The hyperfine ground state of a vacancy with 30 nuclei

A spin 1/2, S₁, has H = Σ A S₁·I (model values, MHz) with 6 × ¹⁴N (I = 1, A = 50), 3 × ¹⁴N (I = 1, A = 24), 6 × ¹⁴N (I = 1, A = 15), 6 × ¹⁴N (I = 1, A = 10), 3 × ¹¹B (I = 3/2, A = 3), 3 × ¹¹B (I = 3/2, A = 2) and 3 × ¹⁴N (I = 1, A = 1). Bound the lowest energy E₀.

Bounds are rounded outwards (lower ones down, upper ones up), term by term in the sums for δ. Errors come from the printed bounds.

E₀ is at least the sum of the minima of H's parts, and for spins a ≤ b a dot product lies between −a(b+1) and ab. Nucleus by nucleus, E₀ ≥ −6×50×(1/2)×(1 + 1) − 3×24×(1/2)×(1 + 1) − 6×15×(1/2)×(1 + 1) − 6×10×(1/2)×(1 + 1) − 3×3×(1/2)×(3/2 + 1) − 3×2×(1/2)×(3/2 + 1) − 3×1×(1/2)×(1 + 1) = −543.75.

Call the groups' total spins S₂ to S₈. A star of bonds has no sign problem, so by Perron–Frobenius the ground state has each at its largest size, K = 6×1 = 6 for S₂, 3×1 = 3 for S₃, 6×1 = 6 for S₄, 6×1 = 6 for S₅, 3×3/2 = 9/2 for S₆, 3×3/2 = 9/2 for S₇ and 3×1 = 3 for S₈. Lieb–Mattis gives its total spin, S = |6 + 3 + 6 + 6 + 9/2 + 9/2 + 3 − 1/2| = 65/2. The collinear state gives E₀ ≤ −(1/2)×(50×6 + 24×3 + 15×6 + 10×6 + 3×9/2 + 2×9/2 + 1×3) = −273.75, and group by group E₀ ≥ −50×(1/2)×(6 + 1) − 24×(1/2)×(3 + 1) − 15×(1/2)×(6 + 1) − 10×(1/2)×(6 + 1) − 3×(1/2)×(9/2 + 1) − 2×(1/2)×(9/2 + 1) − 1×(1/2)×(3 + 1) = −326.25.

Slice the couplings into nested layers, each with one coupling to a sum of spins S(…):
  26 S₁·S₂ ≥ −26×(1/2)×(6 + 1) = −91
  9 S₁·S(2,3) ≥ −9×(1/2)×(9 + 1) = −45
  5 S₁·S(2,3,4) ≥ −5×(1/2)×(15 + 1) = −40
  7 S₁·S(2,3,4,5) ≥ −7×(1/2)×(21 + 1) = −77
  S₁·S(2…6) ≥ −1×(1/2)×(51/2 + 1) = −13.25
  S₁·S(2…7) ≥ −1×(1/2)×(30 + 1) = −15.5
  S₁·S(2…8) ≥ −1×(1/2)×(33 + 1) = −17
So E₀ ≥ −298.75.

For spin 1/2 and A > 0 the ground state has every group up and the central spin down, mixed with single flip-flops. Its energy is −ΣAK/2 − δ, where the secular equation reads δ = Σ A²K/(2ΣAK + 2δ − A). Here 2ΣAK = 1095 and A²K = 50²×6 = 15000, 24²×3 = 1728, 15²×6 = 1350, 10²×6 = 600, 3²×9/2 = 40.5, 2²×9/2 = 18, 1²×3 = 3. The right side falls with δ, so upper and lower bounds alternate, starting from half the largest A:
  δ ≤ 25 gives δ ≥ 15000/1095 + 1728/1121 + 1350/1130 + 600/1135 + 40.5/1142 + 18/1143 + 3/1144 ≥ 13.69 + 1.54 + 1.19 + 0.52 + 0.03 + 0.01 + 0.002 = 16.982
  δ ≥ 16.982 gives δ ≤ 15000/1078.964 + 1728/1104.964 + 1350/1113.964 + 600/1118.964 + 40.5/1125.964 + 18/1126.964 + 3/1127.964 ≤ 13.91 + 1.57 + 1.22 + 0.54 + 0.04 + 0.02 + 0.003 = 17.303
  δ ≤ 17.303 gives δ ≥ 15000/1079.606 + 1728/1105.606 + 1350/1114.606 + 600/1119.606 + 40.5/1126.606 + 18/1127.606 + 3/1128.606 ≥ 13.893 + 1.562 + 1.211 + 0.535 + 0.035 + 0.015 + 0.002 = 17.253
  δ ≥ 17.253 gives δ ≤ 15000/1079.506 + 1728/1105.506 + 1350/1114.506 + 600/1119.506 + 40.5/1126.506 + 18/1127.506 + 3/1128.506 ≤ 13.896 + 1.564 + 1.212 + 0.536 + 0.036 + 0.016 + 0.003 = 17.263
So E₀ ≥ −(1095/4 + 17.263) = −291.013, and E₀ ≤ −291.003.

From above, couple spins of sizes a and b to c (a ⊗ b → c), step by step. In a coupled state Sᵢ acts as gᵢS(X) (projection theorem), with g = 1 at first. Joining X to Y adds the energy G times the product S(X)·S(Y), where G = Σ A gᵢgⱼ over the bonds between them:
  Align S(2,3,4) to 15: g = 1/5 for spin 3 and 2/5 for spin 6.
  Align S(5,6,7,8) to 18: g = 1/6 for spin 3, 1/4 for spin 9/2 and 1/3 for spin 6.
  S₁ with S(2,3,4), 1/2 ⊗ 15 → 29/2: product (224.75 − 0.75 − 240)/2 = −8, G = 50×(2/5) + 24×(1/5) + 15×(2/5) = 30.8, energy −246.4; g scales by (0.75 − 8)/224.75 = −1/31 and 32/31.
  S(1,2,3,4) with S(5,6,7,8), 29/2 ⊗ 18 → 65/2: product (1088.75 − 224.75 − 342)/2 = 261, G = 10×(−1/31)×(1/3) + 3×(−1/31)×(1/4) + 2×(−1/31)×(1/4) + 1×(−1/31)×(1/6) = −19/124, energy −4959/124.
So E₀ ≤ −246.4 − 4959/124 < −286.39, with S = 65/2.

Diagonalizing 8 states certifies −291.0100 ≤ E₀ ≤ −291.0099 MHz. Measured from the upper end, and relative to the 17.2599 that it gains below the collinear state, the errors are 1464% for nuclei, 204% for groups, 45% for layers, 0.018% for δ's lower bound on E₀ and 27% for the coupled state. At total Sᶻ = 65/2, ⟨Sᶻ⟩ ≈ −0.469 for S₁, 5.975 for S₂, 2.997 for S₃, 5.998 for S₄, 5.999 for S₅, 4.500 for S₆, 4.500 for S₇ and 3.000 for S₈.